13 repelling beads joined by 16 springs

Classical beads a to m move in a plane. Each of the springs ab, ai, aj, bc, bd, bl, de, dm, ef, fg, fm, gh, gk, gl, hi, hj has the energy r²/2, and each of the 78 pairs of beads adds 1/r³, r being their distance. Springs can cross. Enclose the lowest energy E₀.

Bounds are rounded outwards (lower ones down, upper ones up), the best c down, and energies in other dimensions up. Unless stated otherwise, gaps come from the printed bounds, and shares of the gap are rounded so that they add up.

For any w > 0, 1/r³ ≥ m(w) − wr²/2 with m = (5/2)(w/3)^(3/5), and equality at w = 3/r⁵. Giving each pair a weight w leaves Σ m(w) plus a quadratic form in the positions, with the matrix Ω = L − L(w), where L is the springs' graph Laplacian and L(w) that of the weights. So Ω ⪰ 0 proves E₀ ≥ Σ m(w).

Equal weights. The degrees are 3, 4, 1, 3, 2, 3, 4, 3, 2, 2, 1, 2, 2, and det(λ − L) = λ(λ − 2)²(λ − 3)(λ² − 5λ + 2)(λ³ − 8λ² + 16λ − 7)(λ⁴ − 12λ³ + 46λ² − 63λ + 26). Its lowest nonzero root, 0.4384, must cover the eigenvalue 13w of L(w), so w = 0.03372 (rounded down) and E₀ ≥ 13.19.

Paths. There are 16, 25, 26, 11 pairs at graph distances D = 1, 2, 3, 4. Try w = c/D⁵. By Cauchy–Schwarz a pair's r² is at most D times the sum of r² along a shortest path, so it loads each spring there by c/D⁴, shared equally among such paths. The loads, divided by c, are
ab bd fg gh: 1 + 5/16 + 8/81 + 4/256 = 1.4269
bl gl: 1 + 4/16 + (16/3)/81 + (41/15)/256 = 1.3265
bc gk: 1 + 3/16 + 5/81 + 3/256 = 1.2609
ai aj de dm ef fm hi hj: 1 + 2/16 + (19/6)/81 + (31/15)/256 = 1.1722
Loads up to 1 keep Ω ⪰ 0, so c ≈ 0.7008. The unrounded c gives m ≈ 1.0448, 0.1306, 0.0387, 0.0163 and E₀ ≥ 21.16. Testing Ω directly allows c = 0.7909, for 22.76.

Free weights. E is convex in the Gram matrix of the beads, so its minimum in 12 dimensions is easy to find, and its unrounded distances give the best w, here rounded down.
pairs | D | r | w | m | r in 2D
ab bd fg gh | 1 | 1.435 | 0.493 | 0.8460 | 1.60
ai aj de dm ef fm hi hj | 1 | 1.337 | 0.702 | 1.0459 | 1.17–1.55
bc gk | 1 | 1.334 | 0.709 | 1.0521 | 1.33
bl gl | 1 | 1.391 | 0.576 | 0.9288 | 1.37
ac cd fk hk | 2 | 2.278 | 0.0489 | 0.2115 | 2.21
ad fh | 2 | 2.520 | 0.0295 | 0.1562 | 3.16
ah df | 2 | 1.795 | 0.16 | 0.4307 | 2.30
al dl fl hl | 2 | 2.076 | 0.0777 | 0.2792 | 1.96
be bi bj bm eg gi gj gm | 2 | 2.413 | 0.0366 | 0.1777 | 1.93–2.95
bg | 2 | 2.337 | 0.043 | 0.1958 | 2.74
cl kl | 2 | 2.395 | 0.038 | 0.1818 | 2.69
em ij | 2 | 1.677 | 0.226 | 0.5298 | 1.26
ae am di dj eh fi fj hm | 3 | 3.248 | 0.0083 | 0.0730 | 3.16–4.35
ag bf bh dg | 3 | 2.501 | 0.0306 | 0.1596 | 2.98
bk cg | 3 | 3.597 | 0.00498 | 0.0537 | 4.06
ce ci cj cm ek ik jk km | 3 | 3.374 | 0.00686 | 0.0651 | 3.02–3.76
el il jl lm | 3 | 2.513 | 0.0299 | 0.1574 | 1.36–2.62
af dh | 4 | 3.094 | 0.0105 | 0.0840 | 3.91
ak cf ch dk | 4 | 3.709 | 0.00427 | 0.0490 | 4.16
ck | 4 | 4.772 | 0.00121 | 0.0230 | 5.39
ei ej im jm | 4 | 3.672 | 0.00449 | 0.0505 | 2.71–5.24
Ω has the diagonal 0.725, 1.473, 0.113, 0.725, 0.228, 0.725, 1.473, 0.725, 0.228, 0.228, 0.113, 0.342, 0.228, and exact elimination finds only the positive pivots 0.725, 1.12, 0.05, 0.430, 0.06, 0.09, 0.124, 0.258, 0.001, 0.0006, 0.002, 0.0005. So E₀ ≥ 24.95. Weights of 14 digits (0.02 s) give 24.97, and with the best of 150 descents in 2D,
24.97 ≤ E₀ ≤ 27.13.

Relative to the upper bound, the gap is 51% with equal weights, 22% with paths, 16% with the best c and 8.0% with free weights. The relaxed optimum spans 5 dimensions (numerically), with Σx² = 18.4, 17.3, 4.39, 1.41, 1.41 along its principal axes. The trial has Σx² = 27.4, 23.6. Of the gap, from unrounded values, 2.0% is the quadratic form Ω, and the tangents lose 98.0%, led by the rows of el (25.2%), ai (22.8%) and em (13.8%). The best energies found in 1D (63.14) and in 3D (25.02) obey the same bound.